Testing eight moments of two boson modes

The a are boson annihilation operators. Does any state have these means?
  (a) ⟨a₁†a₁⟩ = 0.9, ⟨a₂†a₁⟩ = −0.4, ⟨a₂†a₂⟩ = 0.45, ⟨a₁†a₁a₂⟩ = 0.05, ⟨a₁†²a₁²⟩ = 0.8, ⟨a₂†a₁a₂⟩ = −0.1, ⟨a₁†a₂†a₁²⟩ = −0.2, ⟨a₁†a₂†a₁a₂⟩ = 0.05
  (b) ⟨a₁†a₁⟩ = 0.7, ⟨a₂†a₁⟩ = −0.5, ⟨a₂†a₂⟩ = 0.75, ⟨a₁†a₁a₂⟩ = −0.5, ⟨a₁†²a₁²⟩ = 0, ⟨a₂†a₁a₂⟩ = 0.3, ⟨a₁†a₂†a₁²⟩ = −0.4, ⟨a₁†a₂†a₁a₂⟩ = 0.6
  (c) ⟨a₁†a₁⟩ = 1.1, ⟨a₂†a₁⟩ = 0.5, ⟨a₂†a₂⟩ = 0.2, ⟨a₁†a₁a₂⟩ = 0.1, ⟨a₁†²a₁²⟩ = 1.4, ⟨a₂†a₁a₂⟩ = −0.3, ⟨a₁†a₂†a₁²⟩ = 0.1, ⟨a₁†a₂†a₁a₂⟩ = 0.3
  (d) ⟨a₁†a₁⟩ = 0.75, ⟨a₂†a₁⟩ = 0.5, ⟨a₂†a₂⟩ = 0.8, ⟨a₁†a₁a₂⟩ = −0.3, ⟨a₁†²a₁²⟩ = 0.4, ⟨a₂†a₁a₂⟩ = −0.9, ⟨a₁†a₂†a₁²⟩ = 0.5, ⟨a₁†a₂†a₁a₂⟩ = 0.6

(a) For A = x₁·a₂ + x₂·a₁†a₁ + x₃·a₁†a₂ with real x, every state has ⟨A†A⟩ = xᵀMx ≥ 0. Here Mᵢⱼ is the real part of ⟨Oᵢ†Oⱼ⟩, for the operators O in A. The given means are real, so the adjoint of each operator has the same mean:
  M₁₁ = ⟨a₂†a₂⟩; M₁₂ = ⟨a₁†a₁a₂⟩; M₁₃ = ⟨a₂†a₁a₂⟩
  M₂₂ = ⟨a₁†a₁⟩ + ⟨a₁†²a₁²⟩; M₂₃ = ⟨a₂†a₁⟩ + ⟨a₁†a₂†a₁²⟩
  M₃₃ = ⟨a₂†a₂⟩ + ⟨a₁†a₂†a₁a₂⟩
With the given numbers, M = [[0.45, 0.05, −0.1], [0.05, 1.7, −0.6], [−0.1, −0.6, 0.5]]. No principal 2 × 2 minor is negative. Completing squares,
  20xᵀMx = (2/5)(−x₁ − 6x₂ + 5x₃)² + (1/10)(−x₁ + 14x₂)² + (17/2)x₁².

No square has a negative coefficient, which proves nothing by itself. But the means are those of (−2 + a₁† − 2a₂† + a₁†a₂† − 2a₁†² − a₂†²)|0⟩, of squared norm 20.

(b) With the given numbers, M = [[0.75, −0.5, 0.3], [−0.5, 0.7, −0.9], [0.3, −0.9, 1.35]]. Completing squares,
  20xᵀMx = (2/7)(−5x₁ + 7x₂ − 9x₃)² + (1/21)(−16x₁ + 9x₃)² − (13/3)x₁².

The squared forms are independent, so a negative coefficient makes xᵀMx negative for some x, and no state has these means. For example, A = a₂ + a₁†a₂ + 2a₁†a₁ demands 4⟨a₂†a₁⟩ + 4⟨a₁†a₁⟩ + 2⟨a₂†a₂⟩ + 2⟨a₂†a₁a₂⟩ + 4⟨a₁†a₁a₂⟩ + ⟨a₁†a₂†a₁a₂⟩ + 4⟨a₁†a₂†a₁²⟩ + 4⟨a₁†²a₁²⟩ ≥ 0, but 4·(−0.5) + 4·0.7 + 2·0.75 + 2·0.3 + 4·(−0.5) + 0.6 + 4·(−0.4) = −0.1.

(c) With the given numbers, M = [[0.2, 0.1, −0.3], [0.1, 2.5, 0.6], [−0.3, 0.6, 0.5]]. Completing squares,
  10xᵀMx = (1/2)(2x₁ + x₂ − 3x₃)² + (1/2)(15x₂ + x₃)² − 88x₂².

No state has these means: A = 3a₂ + 2a₁†a₂ − a₁†a₁ demands −4⟨a₂†a₁⟩ + ⟨a₁†a₁⟩ + 13⟨a₂†a₂⟩ + 12⟨a₂†a₁a₂⟩ − 6⟨a₁†a₁a₂⟩ + 4⟨a₁†a₂†a₁a₂⟩ − 4⟨a₁†a₂†a₁²⟩ + ⟨a₁†²a₁²⟩ ≥ 0, but −4·0.5 + 1.1 + 13·0.2 + 12·(−0.3) − 6·0.1 + 4·0.3 − 4·0.1 + 1.4 = −0.3.

(d) With the given numbers, M = [[0.8, −0.3, −0.9], [−0.3, 1.15, 1], [−0.9, 1, 1.4]]. Completing squares,
  20xᵀMx = (1/4)(8x₁ − 3x₂ − 9x₃)² + (1/124)(53x₂ + 31x₃)² − (59/31)x₂².

No state has these means: A = 2a₂ + 2a₁†a₂ − a₁†a₁ demands −4⟨a₂†a₁⟩ + ⟨a₁†a₁⟩ + 8⟨a₂†a₂⟩ + 8⟨a₂†a₁a₂⟩ − 4⟨a₁†a₁a₂⟩ + 4⟨a₁†a₂†a₁a₂⟩ − 4⟨a₁†a₂†a₁²⟩ + ⟨a₁†²a₁²⟩ ≥ 0, but −4·0.5 + 0.75 + 8·0.8 + 8·(−0.9) − 4·(−0.3) + 4·0.6 − 4·0.5 + 0.4 = −0.05.